A quantum dot of 15 unit cubes in three layers

Layer 1:
· · · · ·
· · A B C
D E F · ·
· G H · ·

Layer 2:
· · I · ·
· · J · ·
K L M · ·
· N · · ·

Layer 3:
· · · · ·
· · · · ·
· · O · ·
· · · · ·

Layers are stacked along z, with x to the right and y up the page. Bound the lowest eigenvalue λ of the continuum −∇² in the union of A to O, with ψ = 0 on its surface. How is the kinetic energy shared between the directions?

Bounds, including the ranges in percent, are rounded outwards (lower ones down, upper ones up). Gaps and those ranges come from the printed bounds.

Enlarging the dot lowers λ, so the enclosing 5×4×3 box gives λ ≥ π²(1/25 + 1/16 + 1/9) ≥ 2.108. The ball of the same volume 15, with a radius just under 1.5300, lies lower too (Faber–Krahn), so λ ≥ π²/1.5300² ≥ 4.216. Along a wall-to-wall chord of length ℓ, the kinetic energy is at least π²/ℓ² per unit probability. Summed over the axis-parallel chords through a point, 1/ℓ² is 1/9 + 1/9 + 1/9 = 1/3 in F and M; 1/9 + 1/9 + 1/4 = 17/36 in A; 1/9 + 1/4 + 1/4 = 11/18 in E and L; 1/4 + 1/4 + 1/4 = 3/4 in G; 1/9 + 1/4 + 1 = 49/36 in D, H, J and K; 1/4 + 1/4 + 1 = 3/2 in N; and no less in B, C, I and O. So λ ≥ π²/3 ≥ 3.289.

A plane section, which costs at least its own lowest level (certified separately), can replace two of the chords. Each cube then pays for its section and for the chord normal to it.

normal | sections and their lower bounds | a cheapest cube | λ ≥
x | AFHIJMO 4.29; EGLN 4.93; DK 12.33; B, C 19.73 | A: 4.29 + π²/9 | 5.38
y | DEFKLMO 3.47; ABCJ 9.35; GHN 9.58; I 19.73 | F: 3.47 + π²/9 | 4.56
z | ABCDEFGH 4.45; IJKLMN 7.66; O 19.73 | F: 4.45 + π²/9 | 5.54

The inscribed 3×1×2 box DEFKLM gives λ ≤ 49π²/36 ≤ 13.44. A better trial state mixes the normalized ground states of four boxes, each extended by zero: u₁ on DEFKLM (3×1×2, level 13.44), u₂ on AFJM (1×2×2, level 14.81), u₃ on EFGH (2×2×1, level 14.81) and u₄ on EGLN (1×2×2, level 14.81). Where they overlap, (∫uᵢuⱼ, ∫∇uᵢ·∇uⱼ) is (0.214, 1.30) for u₁u₂; (0.291, 1.77) for u₁u₃; (0.429, 2.60) for u₁u₄; (0.114, 0.283) for u₂u₃; (0.360, 2.67) for u₃u₄. These are rounded to the safe side, and ψ = 10u₁ + 4u₂ + 6u₃ + 7u₄ has ∫ψ² ≥ 348.812 and ∫|∇ψ|² ≤ 3758.074, so λ ≤ 10.78.

Hersch's method gives each shared face its own number p, and adds p∫ψ² over that face to the energy on one side and −p∫ψ² on the other, which changes nothing in total. Each cube then separates into intervals with these Robin coefficients at their ends (∞ at walls), and λ is at least the lowest cube's level. The table gives each interval's two coefficients and its ground state, with rounded constants and coordinates measured within the cube, and adds up the exact levels, each rounded down.

cube | x ends: ground state | y | z | level ≥
A | (∞, 3.4): sin(2.51x) | (−1.2, ∞): sinh(0.790(1−y)) | (∞, 0.1): sin(1.63z) | 6.28 − 0.63 + 2.66 = 8.31
B | (−3.4, 3.4): exp(−3.4x) | (∞, ∞): sin(πy) | (∞, ∞): sin(πz) | −11.56 + 9.86 + 9.86 = 8.16
C | (−3.4, ∞): sinh(3.39(1−x)) | (∞, ∞): sin(πy) | (∞, ∞): sin(πz) | −11.51 + 9.86 + 9.86 = 8.21
D | (∞, −2.1): sinh(2.03x) | (∞, ∞): sin(πy) | (∞, 0.1): sin(1.63z) | −4.12 + 9.86 + 2.66 = 8.40
E | (2.1, −0.1): sin(1.02x + 0.45) | (1, ∞): sin(2.03(1−y)) | (∞, 0.3): sin(1.74z) | 1.04 + 4.11 + 3.03 = 8.18
F | (0.1, ∞): sin(1.63(1−x)) | (1.3, 1.2): cos(1.43y − 0.74) | (∞, 0.5): sin(1.84z) | 2.66 + 2.05 + 3.37 = 8.08
G | (∞, 1.2): sin(2.09x) | (∞, −1): y | (∞, 0.7): sin(1.92z) | 4.37 + 3.68 = 8.05
H | (−1.2, ∞): sinh(0.790(1−x)) | (∞, −1.3): sinh(0.978y) | (∞, ∞): sin(πz) | −0.63 − 0.96 + 9.86 = 8.27
I | (∞, ∞): sin(πx) | (−3.4, ∞): sinh(3.39(1−y)) | (∞, ∞): sin(πz) | 9.86 − 11.51 + 9.86 = 8.21
J | (∞, ∞): sin(πx) | (−2, 3.4): sinh(1.98(1−y) + 0.67) | (−0.1, ∞): sin(1.50(1−z)) | 9.86 − 3.93 + 2.26 = 8.19
K | (∞, −2): sinh(1.92x) | (∞, ∞): sin(πy) | (−0.1, ∞): sin(1.50(1−z)) | −3.67 + 9.86 + 2.26 = 8.45
L | (2, 0.1): sin(1.14x + 0.52) | (1.7, ∞): sin(2.22(1−y)) | (−0.3, ∞): sin(1.35(1−z)) | 1.29 + 4.94 + 1.82 = 8.05
M | (−0.1, ∞): sin(1.50(1−x)) | (∞, 2): sin(2.29y) | (−0.5, 3.4): sin(0.773(1−z) + 0.22) | 2.26 + 5.23 + 0.59 = 8.08
N | (∞, ∞): sin(πx) | (∞, −1.7): sinh(1.55y) | (−0.7, ∞): sin(0.921(1−z)) | 9.86 − 2.42 + 0.84 = 8.28
O | (∞, ∞): sin(πx) | (∞, ∞): sin(πy) | (−3.4, ∞): sinh(3.39(1−z)) | 9.86 + 9.86 − 11.51 = 8.21

Hence λ ≥ 8.05, set by G and L, which beats the planes' 5.54. Subdividing tightens this. Each row below uses the optimal p on its grid for the lower bound, and Rayleigh–Ritz with piecewise triquadratic functions for the upper one. Graded parts grow as 1:3:5 from both ends.

parts per side | numbers p | functions | lower | upper | gap/upper | time
1 | 19 | 39 | 8.15 | 9.61 | 15% | 10 ms
2 equal | 256 | 591 | 8.53 | 9.40 | 9.3% | 50 ms
4 equal | 2464 | 6111 | 8.88 | 9.31 | 4.6% | 0.5 s
4 graded | 2464 | 6111 | 8.99 | 9.28 | 3.1% | 0.7 s
6 graded | 8784 | 22319 | 9.11 | 9.26 | 1.6% | 4.8 s

Let T be the ground state's kinetic energy along one axis. Multiplying that term by t is the same as dividing lengths along the axis by √t, and the new level is at most 9.26 + (t − 1)T.

axis | t | lower | upper | hence
x | 0.64 | 7.89 | 8.16 | T ≤ 3.81
x | 1.44 | 10.03 | 10.33 | T ≥ 1.75
y | 0.64 | 7.56 | 7.78 | T ≤ 4.73
y | 1.44 | 10.35 | 10.71 | T ≥ 2.47
z | 0.64 | 7.86 | 8.12 | T ≤ 3.89
z | 1.44 | 10.17 | 10.49 | T ≥ 2.06

With 9.11 ≤ λ ≤ 9.26, T is 18% to 42% of λ along x (the best trial state has 29.2%), 26% to 52% of λ along y (the best trial state has 39.2%) and 22% to 43% of λ along z (the best trial state has 31.6%).